Shifting the density of three strictly correlated atoms on 8 sites of a face-centred cubic lattice

A finite lattice model has three atoms, at most one per site. With coordinates in units of 1/√2, the sites are A (1,3,0), B (0,4,0), C (2,4,0), D (2,1,1), E (2,3,1), F (1,4,1), G (2,0,2), H (1,3,2). The soft-core pair energy 100/(1 + r⁶/8) is rounded to w = 89, 50, 23, 6, 2, 1, 1, 0 at squared distances r² = 1, 2, 3, 5, 7, 9, 10, 12. For 0 ≤ x ≤ 0.9 the mean occupations are ρ = A 0.2, B x, C 0.1, D 1 − x, E 0.3, F 0.1 + x, G 1 − x, H 0.3. A plan is a mixture of configurations (lists of occupied sites) with these means, and V(x) is the least mean repulsion of any plan.

The pair energies are
   B  C  D  E  F  G  H
A 89 89 23 89 89  2 50
B    50  2 23 89  0 23
C        6 89 89  1 23
D          50  6 89 23
E             89  6 89
F                 1 89
G                    6

Lower bounds. For a potential u on the sites, let c be the least of repulsion minus summed u over the 56 configurations. Averaging over a plan gives V(x) ≥ c + Σ u_i ρ_i(x), a line of slope u_B + u_F − u_D − u_G. Each u below is optimal at the stated x, and a configuration that attains c is in brackets.
1. At x = 0, u = (23, 0, 5, 116, 54, 5, 71, 27) has c = 114 − 210 = −96 (ADG) and Σuρ = 216.9 − 182x, so V ≥ 120.9 − 182x.
2. At x = 0.9, u = (196, 175, 157, 26, 130, 262, 0, 130) has c = 267 − 633 = −366 (ABF) and Σuρ = 185.1 + 411x, so V ≥ −180.9 + 411x.
3. Lines 1 and 2 cross at x ≈ 0.51, where u = (91, 70, 74, 26, 95, 137, 0, 88) has c = 118 − 254 = −136 (ADF) and Σuρ = 120.2 + 181x, so V ≥ −15.8 + 181x.
4. Lines 1 and 3 cross at x ≈ 0.38, where u = (36, 0, 4, 40, 40, 67, 14, 33) has c = 118 − 143 = −25 (ADF) and Σuρ = 90.2 + 13x, so V ≥ 65.2 + 13x.
5. Lines 2 and 3 cross at x ≈ 0.72, where u = (107, 105, 72, 7, 111, 177, 0, 111) has c = 92 − 284 = −192 (AFG) and Σuρ = 119.9 + 275x, so V ≥ −72.1 + 275x.
6. Lines 1 and 4 cross at x ≈ 0.29, where u = (56, 0, 12, 116, 87, 38, 78, 60) has c = 114 − 250 = −136 (ADG) and Σuρ = 254.3 − 156x, so V ≥ 118.3 − 156x.
7. Lines 3 and 4 cross at x ≈ 0.48, where u = (22, 1, 5, 26, 26, 68, 0, 19) has c = 118 − 116 = 2 (ADF) and Σuρ = 51.2 + 43x, so V ≥ 53.2 + 43x.
8. Lines 3 and 5 cross at x ≈ 0.60, where u = (109, 88, 74, 26, 113, 155, 0, 106) has c = 118 − 290 = −172 (ADF) and Σuρ = 136.4 + 217x, so V ≥ −35.6 + 217x.
9. Lines 4 and 6 cross at x ≈ 0.31, where u = (48, 0, 4, 64, 64, 67, 26, 45) has c = 118 − 179 = −61 (ADF) and Σuρ = 139.4 − 23x, so V ≥ 78.4 − 23x.
10. Lines 5 and 8 cross at x ≈ 0.63, where u = (102, 88, 67, 19, 106, 155, 0, 106) has c = 92 − 257 = −165 (AFG) and Σuρ = 125.2 + 224x, so V ≥ −39.8 + 224x.

Upper bounds. At both ends, and wherever the highest line changes, a plan attains it:
x = 0: 0.3 DEG + 0.3 DGH + 0.2 ADG + 0.1 CDG + 0.1 DFG costs 0.3·145 + 0.3·118 + 0.2·114 + 0.1·96 + 0.1·96 = 120.9.
Lines 1 and 6, x = 2.6/26 = 0.1: 0.2 ADG + 0.2 DEG + 0.2 DFG + 0.2 DGH + 0.1 BEG + 0.1 CDH costs 0.2·114 + 0.2·145 + 0.2·96 + 0.2·118 + 0.1·29 + 0.1·52 = 102.7.
Lines 6 and 9, x = 39.9/133 = 0.3: 0.4 DFG + 0.3 BEG + 0.2 ADH + 0.1 CDH costs 0.4·96 + 0.3·29 + 0.2·96 + 0.1·52 = 71.5.
Lines 9 and 4, x = 13.2/36 = 11/30: 4/15 DFG + 7/30 BEG + 2/15 ADF + 2/15 BDH + 0.1 CDH + 1/15 AGH + 1/15 EFG costs (4/15)·96 + (7/30)·29 + (2/15)·118 + (2/15)·48 + 0.1·52 + (1/15)·58 + (1/15)·96 = 2099/30.
Lines 4 and 7, x = 12/30 = 0.4: 0.2 BDH + 0.2 BEG + 0.2 DFG + 0.1 ADF + 0.1 AFG + 0.1 CDH + 0.1 EFG costs 0.2·48 + 0.2·29 + 0.2·96 + 0.1·118 + 0.1·92 + 0.1·52 + 0.1·96 = 70.4.
Lines 7 and 3, x = 69/138 = 0.5: 0.2 AFG + 0.2 BDF + 0.2 BDH + 0.2 EFG + 0.1 BEG + 0.1 CDH costs 0.2·92 + 0.2·97 + 0.2·48 + 0.2·96 + 0.1·29 + 0.1·52 = 74.7.
Lines 3 and 8, x = 19.8/36 = 0.55: 0.25 EFG + 0.2 BDF + 0.2 BDH + 0.15 AFG + 0.1 BCH + 0.05 ADF + 0.05 BEG costs 0.25·96 + 0.2·97 + 0.2·48 + 0.15·92 + 0.1·96 + 0.05·118 + 0.05·29 = 83.75.
Lines 8 and 10, x = 4.2/7 = 0.6: 0.3 BDF + 0.2 AFG + 0.2 EFG + 0.1 BCH + 0.1 BDH + 0.1 BEH costs 0.3·97 + 0.2·92 + 0.2·96 + 0.1·96 + 0.1·48 + 0.1·135 = 94.6.
Lines 10 and 5, x = 32.3/51 = 19/30: 11/30 BDF + 0.2 AFG + 1/6 BEH + 2/15 EFG + 0.1 BCH + 1/30 FGH costs (11/30)·97 + 0.2·92 + (1/6)·135 + (2/15)·96 + 0.1·96 + (1/30)·96 = 1531/15.
Lines 5 and 2, x = 108.8/136 = 0.8: 0.3 BEF + 0.2 AFG + 0.2 BDF + 0.2 BFH + 0.1 BCH costs 0.3·201 + 0.2·92 + 0.2·97 + 0.2·201 + 0.1·96 = 147.9.
x = 0.9: 0.3 BEF + 0.3 BFH + 0.1 ABF + 0.1 AFG + 0.1 BCF + 0.1 BDF costs 0.3·201 + 0.3·201 + 0.1·267 + 0.1·92 + 0.1·228 + 0.1·97 = 189.
Mixing neighbouring plans attains it in between, so V is exact throughout. Its greatest sag below its end-to-end chord is 84.03, and relative to that the largest gap was 57% with 2 lines, 21% with 3, 13% with 4, 5.7% with 5, 2.9% with 6, 2.2% with 7 or 8 and 0.24% with 9.

At a kink two potentials are optimal, so their difference stops a combination of counts n from fluctuating:
x | slope | in every optimal plan
0.1 | −182 → −156 | 33n(BD) + 26n(CG) = 59
0.3 | −156 → −23 | 81n(F) + 52n(B) + 44n(AC) + 37n(H) + 29n(E) = 81, and also n(BFH) = 1
11/30 | −23 → 13 | n(BCF) − n(DE) = 0
0.4 | 13 → 43 | n(BCF) = 1
0.5 | 43 → 181 | n(DG) = 1
0.55 | 181 → 217 | n(CDG) = 1
0.6 | 217 → 224 | n(BFGH) = 2
19/30 | 224 → 275 | 17n(F) + 12n(B) − 5n(G) − 17n(D) = 12
0.8 | 275 → 411 | 70n(A) + 66n(CF) + 51n(B) − 19n(G) = 117, and also n(AB) = 1
For any bias b between 43 and 181, V(x) − bx is least at x = 0.5.